Exact dimer ground states of a spin-(½, ½, 1, 1) chain with two dimers per cell

Each cell n ∈ ℤ has spins aₙ, bₙ, cₙ and dₙ of lengths ½, ½, 1 and 1 (ħ = 1), in that order. With Tₙ = aₙ + bₙ and Uₙ = cₙ + dₙ,

H = D + λV, D = Σₙ [0.5 Tₙ² + 0.5 Uₙ²], V = Σₙ [bₙ·Tₙ₊₁ + 2 cₙ·Tₙ + 2 aₙ·Uₙ + bₙ·Uₙ].

Singlets on these dimers have energy 0. Bracket the range −λ₋ ≤ λ ≤ λ₊ in which no state is lower.

Bounds are rounded outwards (lower ones down, upper ones up), but values after ≈ are rounded to the nearest. Percentages come from the printed bounds.

If C is a spin, or a sum of spins, outside a dimer of total spin T, and has length at most ℓ, then −r T²/2 ≤ C·T ≤ ℓ T²/2, with r = 1 for ℓ = ½ and ℓ + 1 otherwise, the triplet being the worst case. H ≥ 0 as long as each dimer's term in D pays for its terms in λV.

For λ > 0, the terms of V, grouped by dimer, obey (bₙ₋₁ + cₙ)·Tₙ + cₙ·Tₙ ≥ −(5/2 + 2) Tₙ²/2 and (aₙ + bₙ)·Uₙ + aₙ·Uₙ ≥ −(2 + 1) Uₙ²/2, so λ₊ ≥ 2/9. H is also the sum of the translates of

0.36 T₁² + 0.14 T₂² + 0.5 U₁² + λ[b₁·T₂ + 2 c₁·T₁ + 2 a₁·U₁ + b₁·U₁],

which on a₁…b₂ first turns negative at |λ| = 0.3182 for total spin 0, 0.3179 for 1, 0.4050 for 2 and 1.2331 for 3 (and no sooner for any other), so λ₊ ≥ 0.317.

Any state with ⟨λV⟩ < 0 wins once |λ| > ⟨D⟩/|⟨V⟩|. Trial states that gained little or nothing are left out. As a product state that repeats every two cells, couple a₁ + d₁ (spin 3/2) with c₁ to total spin ½, pointing up, so that ⟨a₁·c₁⟩ = −5/6, ⟨c₁·d₁⟩ = −5/3, ⟨aᶻ₁⟩ = 5/18, ⟨dᶻ₁⟩ = 5/9 and ⟨cᶻ₁⟩ = −1/3; likewise a₂ + d₂ with c₂, pointing up; couple b₁ with b₂ to a singlet, so that ⟨b₁·b₂⟩ = −3/4. Per cell this has ⟨D⟩ = 13/12 and ⟨V⟩ = −65/24, so λ₊ ≤ 2/5. The best state of a finite run, with singlets elsewhere, gives λ₊ ≤ 0.3799 on a₁…d₁ (total spin 1) and 0.3462 on a₁…d₂ (1). Matrix-product states of bond dimension χ give λ₊ ≤ 1.3632/4.0446 ≤ 0.3371 (χ = 8) and 1.1852/3.5408 ≤ 0.3348 (χ = 16). Sharing each term among its copies in a cluster, equally or optimally, gives these lower bounds on λ₊:

best cluster tried of each length | equal shares | optimized | short of 0.3348 by | time
a₁…b₂ | 0.262 | 0.317 | 5.3% | 0.04 s
a₁…c₂ | 0.228 | 0.319 | 4.7% | 0.06 s
a₁…d₂ | 0.309 | 0.320 | 4.4% | 0.2 s
b₁…b₃ | 0.177 | 0.324 | 3.2% | 0.5 s
a₁…b₃ | 0.271 | 0.3270 | 2.3% | 4 s

So 0.327 ≤ λ₊ ≤ 0.3348. The lower bound comes from the row a₁…b₃, and the upper from the state with χ = 16, by separate certificates that are not printed.

For λ < 0, the terms of −V, grouped by dimer, obey −(bₙ₋₁ + cₙ)·Tₙ − cₙ·Tₙ ≥ −(3/2 + 1) Tₙ²/2 and −(aₙ + bₙ)·Uₙ − aₙ·Uₙ ≥ −(1 + 1/2) Uₙ²/2, so λ₋ ≥ 2/5. H is also the sum of the translates of

0.35 T₁² + 0.15 T₂² + 0.5 U₁² + λ[b₁·T₂ + 2 c₁·T₁ + 2 a₁·U₁ + b₁·U₁],

which on a₁…b₂ first turns negative at |λ| = 0.6221 for total spin 1, 0.5952 for 2, 0.5981 for 3 and 0.7273 for 4 (and no sooner for any other), so λ₋ ≥ 0.595.

As a product state that repeats every cell, point a₁, b₁, c₁, d₁ up. Per cell this has ⟨D⟩ = 4 and ⟨V⟩ = 11/2, so λ₋ ≤ 8/11 ≈ 0.7273. Finite runs give λ₋ ≤ 0.6947 on a₁…d₁ (total spin 2) and 0.6277 on a₁…d₂ (2). Matrix-product states give λ₋ ≤ 2.1138/3.5194 ≤ 0.6007 (χ = 4) and 2.0838/3.4762 ≤ 0.5995 (χ = 8). The shares printed above for a₁…b₂ are rounded, so its optimized bound below is higher. Clusters give these lower bounds on λ₋:

best cluster tried of each length | equal shares | optimized | short of 0.5995 by | time
a₁…b₂ | 0.488 | 0.5981 | 0.23% | 0.03 s
d₁…b₃ | 0.488 | 0.5981 | 0.23% | 0.05 s
a₁…d₂ | 0.553 | 0.5988 | 0.12% | 0.2 s
a₁…a₃ | 0.553 | 0.5988 | 0.12% | 0.6 s
a₁…b₃ | 0.483 | 0.5989 | 0.10% | 3 s

So 0.5989 ≤ λ₋ ≤ 0.5995. The lower bound comes from the row a₁…b₃, and the upper from the state with χ = 8, by separate certificates that are not printed.